Lowest level of a polyomino of 15 squares with free and hard walls

· A B C ·
D E F G H
I J K L ·
M N O · ·

In the union of these 15 unit squares, a particle has the energy ∫|∇ψ|² + ∮αψ², so that ∂ψ/∂n + αψ = 0 on the boundary. Here α = ∞ (hard, ψ = 0) along the top of ABC, the right of C and the right of H; and α = 0 (free, or Neumann) on every other wall. Bound the lowest eigenvalue λ, in the continuum. How does λ respond to a change of one wall?

Bounds are rounded outwards (lower ones down, upper ones up). Gaps come from the printed bounds.

Along a straight run of squares, the energy per unit probability is at least the lowest level of an interval with the same length and end coefficients.

direction | runs | length | α at the ends | level ≥
along x | ABC | 3 | 0, ∞ | 0.2741
along x | DEFGH | 5 | 0, ∞ | 0.0986
along x | IJKL | 4 | 0, 0 | 0
along x | MNO | 3 | 0, 0 | 0
along y | AEJN, BFKO | 4 | 0, ∞ | 0.1542
along y | CGL | 3 | 0, ∞ | 0.2741
along y | DIM | 3 | 0, 0 | 0
along y | H | 1 | 0, 0 | 0

No square's two runs are cheaper than I's, so slicing gives only λ ≥ 0.

From above, try a piecewise bilinear ψ with these corner values:

 ·  0  0  0  0  ·
13  9  6  4  0  0
14 13 11  8  5  0
16 16 14 11  9  ·
17 16 15 15  ·  ·

Summed over A to O, ∫|∇ψ|² = (360 + 160 + 64 + 84 + 160 + 160 + 196 + 100 + 40 + 78 + 108 + 112 + 4 + 16 + 60)/6 = 851/3 and ∫ψ² = (684 + 304 + 64 + 5442 + 3502 + 1972 + 748 + 100 + 7852 + 6600 + 4410 + 2506 + 9508 + 8380 + 6834)/36 = 29453/18. So λ ≤ 5106/29453 ≤ 0.1734.

Hersch's method gives each shared edge its own number p, and adds p∫ψ² over that edge to the energy on one side and −p∫ψ² on the other, which changes nothing in total. Each square then separates into intervals with these Robin coefficients at their ends (α at walls), and λ is at least the lowest square's level. The table gives each interval's two coefficients and its ground state, with rounded constants and coordinates measured within the square, and adds up the exact levels, each rounded down.

square | x ends: ground state | y ends: ground state | level ≥
A | (0, 0.309): cos(0.529x) | (−1.043, ∞): sinh(0.361(1−y)) | 0.2796 − 0.1302 = 0.1494
B | (−0.309, 0.453): sin(0.0620(1−x) + 0.14) | (−0.951, ∞): sin(0.382(1−y)) | 0.0038 + 0.1455 = 0.1493
C | (−0.453, ∞): sin(1.21(1−x)) | (−1.406, ∞): sinh(1.15(1−y)) | 1.4726 − 1.3215 = 0.1511
D | (0, 0.37): cos(0.573x) | (−0.169, 0): cosh(0.423(1−y)) | 0.3285 − 0.1790 = 0.1495
E | (−0.37, 0.234): cosh(0.483(1−x) + 0.53) | (−0.274, 1.043): sin(0.619(1−y) + 0.54) | −0.2330 + 0.3825 = 0.1495
F | (−0.234, 0.329): sin(0.132(1−x) + 0.38) | (−0.407, 0.951): sin(0.364(1−y) + 0.37) | 0.0174 + 0.1326 = 0.1500
G | (−0.329, 0.949): sin(0.504(1−x) + 0.49) | (−0.639, 1.406): sinh(0.324(1−y) + 0.23) | 0.2543 − 0.1049 = 0.1494
H | (−0.949, ∞): sin(0.389(1−x)) | (0, 0): 1 | 0.1514
I | (0, 0.097): cos(0.307x) | (−0.096, 0.169): cos(0.235y + 0.39) | 0.0939 + 0.0554 = 0.1493
J | (−0.097, 0.16): cos(0.216x + 0.42) | (−0.13, 0.274): cos(0.322y + 0.38) | 0.0465 + 0.1033 = 0.1498
K | (−0.16, 0.333): cos(0.336x + 0.44) | (−0.262, 0.407): sin(0.191(1−y) + 0.44) | 0.1131 + 0.0365 = 0.1496
L | (−0.333, 0): cosh(0.611(1−x)) | (0, 0.639): cos(0.723y) | −0.3735 + 0.5234 = 0.1499
M | (0, 0.058): cos(0.239x) | (0, 0.096): cos(0.305y) | 0.0568 + 0.0930 = 0.1498
N | (−0.058, 0.088): cos(0.157x + 0.35) | (0, 0.13): cos(0.353y) | 0.0246 + 0.1245 = 0.1491
O | (−0.088, 0): cosh(0.301(1−x)) | (0, 0.262): cos(0.491y) | −0.0907 + 0.2406 = 0.1499

Hence λ ≥ 0.1491, set by N. Subdividing tightens this. Each row below uses the optimal p on its grid for the lower bound, and Rayleigh–Ritz with piecewise biquadratic functions for the upper one. Graded parts grow as 1:3:5:… from both ends.

parts per side | numbers p | functions | lower | upper | gap/upper | time
1 | 21 | 67 | 0.1496 | 0.1620 | 7.7% | 8 ms
2 equal | 102 | 255 | 0.1540 | 0.1604 | 4.0% | 20 ms
4 graded | 444 | 991 | 0.1568 | 0.1593 | 1.6% | 50 ms
8 graded | 1848 | 3903 | 0.15799 | 0.15887 | 0.55% | 0.2 s
16 graded | 7536 | 15487 | 0.15842 | 0.15876 | 0.21% | 1.0 s

With a single wall changed, the same two methods give these enclosures of λ, for seven of the twelve walls.

wall | α | lower | upper
right of H | ∞ → 0 | 0.1476 | 0.1490
right of C | ∞ → 0 | 0.1510 | 0.1511
top of ABC | ∞ → 0 | 0.08641 | 0.08708
left of A | 0 → ∞ | 0.1976 | 0.2020
left of DIM | 0 → ∞ | 0.4615 | 0.4631
bottom of MNO | 0 → ∞ | 0.5376 | 0.5391
top of D | 0 → ∞ | 0.2557 | 0.2575